Two spinless fermions on a ring with a well

Two spinless fermions (ħ = m = 1) move in the continuum on a ring of circumference 16, with −8 ≤ x ≤ 8, in the potential v(x) = −0.2χ[−0.5, 0.5], where χ is 1 on its interval and 0 elsewhere. They have the softened dipolar repulsion w(r) = 0.5/(r² + 1)^(3/2) along the chord r = (16/π)|sin(πΔx/16)|. E is the lowest level without flux. What does a flux Φ of half a quantum do?

Bounds, including those on w and one-particle levels, are rounded outwards (lower ones down, upper ones up). Gaps come from the printed numbers.

The lowest one-particle levels are:
Φ | orbital | free wavenumber | energy to first order in v | certified at least
0 | 1 | 0 | 0 − 0.01250 | −0.02067
0 | 2, 3 | ±(1/8)π | 0.07711 − 0.01250 ± 0.01218 | 0.05388, 0.07677
0 | 4, 5 | ±(1/4)π | 0.30843 − 0.01250 ± 0.01125 | 0.28599, 0.30713
½ | 1, 2 | ±(1/16)π | 0.01928 − 0.01250 ± 0.01242 | −0.01306, 0.01919
½ | 3, 4 | ±(3/16)π | 0.17349 − 0.01250 ± 0.01179 | 0.15058, 0.17275
Dropping w gives E ≥ −0.02067 + 0.05388 = 0.03321, and w ≥ w(16/π) ≥ 0.003 raises that to 0.03621.

A preliminary trial state gives E ≤ 0.05. Bazley's inequality w ≥ P[P(w + c)⁻¹P]⁻¹P − c holds for any projection P and shift c > 0. If P keeps the orbital products with energy under the cutoff 0.05 + c, all others stay at or above 0.05, and a finite matrix gives the bound. For the orbitals (1,2) alone, ⟨w⟩ ≈ 0.0574 − 0.0487 ≈ 0.0087 would become 1/17.58 − 0.05 ≈ 0.0069 at c = 0.05. The cutoff 0.1 keeps (1,2) and (1,3), where 1/(w + 0.05) ≈ [[17.579, 0], [0, 17.062]]. From unrounded entries and orbital energies, H becomes [[0.040, 0], [0, 0.065]], which gives 0.040. The final trial state's main configurations in the first eight orbitals have these uncertified weights.
orbitals | energy | in that matrix's lowest state | in the final trial state
(1,2) | −0.02067 + 0.05388 = 0.03321 | 1.0000 | 0.9990
(2,4) | 0.05388 + 0.28599 = 0.33987 | left out | 0.0004
(3,5) | 0.07677 + 0.30713 = 0.38390 | left out | 0.0003
all others | – | under 0.0005 | 0.0003

Rayleigh–Ritz gives upper bounds, and gaps are relative to w's effect, 0.00825.
c | cutoff | states | lower | upper | gap | time
0.05 | 0.1 | 2 | 0.0401 | 0.0419 | 22% | 80 ms
0.3 | 0.35 | 6 | 0.04117 | 0.04170 | 6.4% | 70 ms
1 | 1.05 | 20 | 0.041404 | 0.041486 | 0.99% | 80 ms
3 | 3.05 | 57 | 0.041445 | 0.041463 | 0.22% | 0.099 s
So 0.041445 ≤ E ≤ 0.041463. The trial state has ⟨w⟩ ≈ 0.00787 and largest natural occupations 1.000, 1.000, under 0.001, under 0.001.

The same method encloses the other state.
state | bound without w | main orbitals and weight | lower | upper | minus E
lowest level at Φ = ½ | 0.00613 | (1,2), over 99% | 0.0151431 | 0.0151451 | [−0.0263199, −0.0262999]
The flux lowers the ground state by between 0.0262999 and 0.0263199.

Other repulsions give:
w | ground state at Φ = 0 | at Φ = ½ | shift
0.05/(r² + 1)^(3/2) | [0.03407, 0.03409] | [0.00708, 0.00709] | [−0.02701, −0.02698]
0.125/(r² + 1)^(3/2) | [0.03535, 0.03536] | [0.00849, 0.00850] | [−0.02687, −0.02685]
0.25/(r² + 1)^(3/2) | [0.03743, 0.03744] | [0.01077, 0.01078] | [−0.02667, −0.02665]
0.75/(r² + 1)^(3/2) | [0.04529, 0.04531] | [0.01929, 0.01930] | [−0.02602, −0.02599]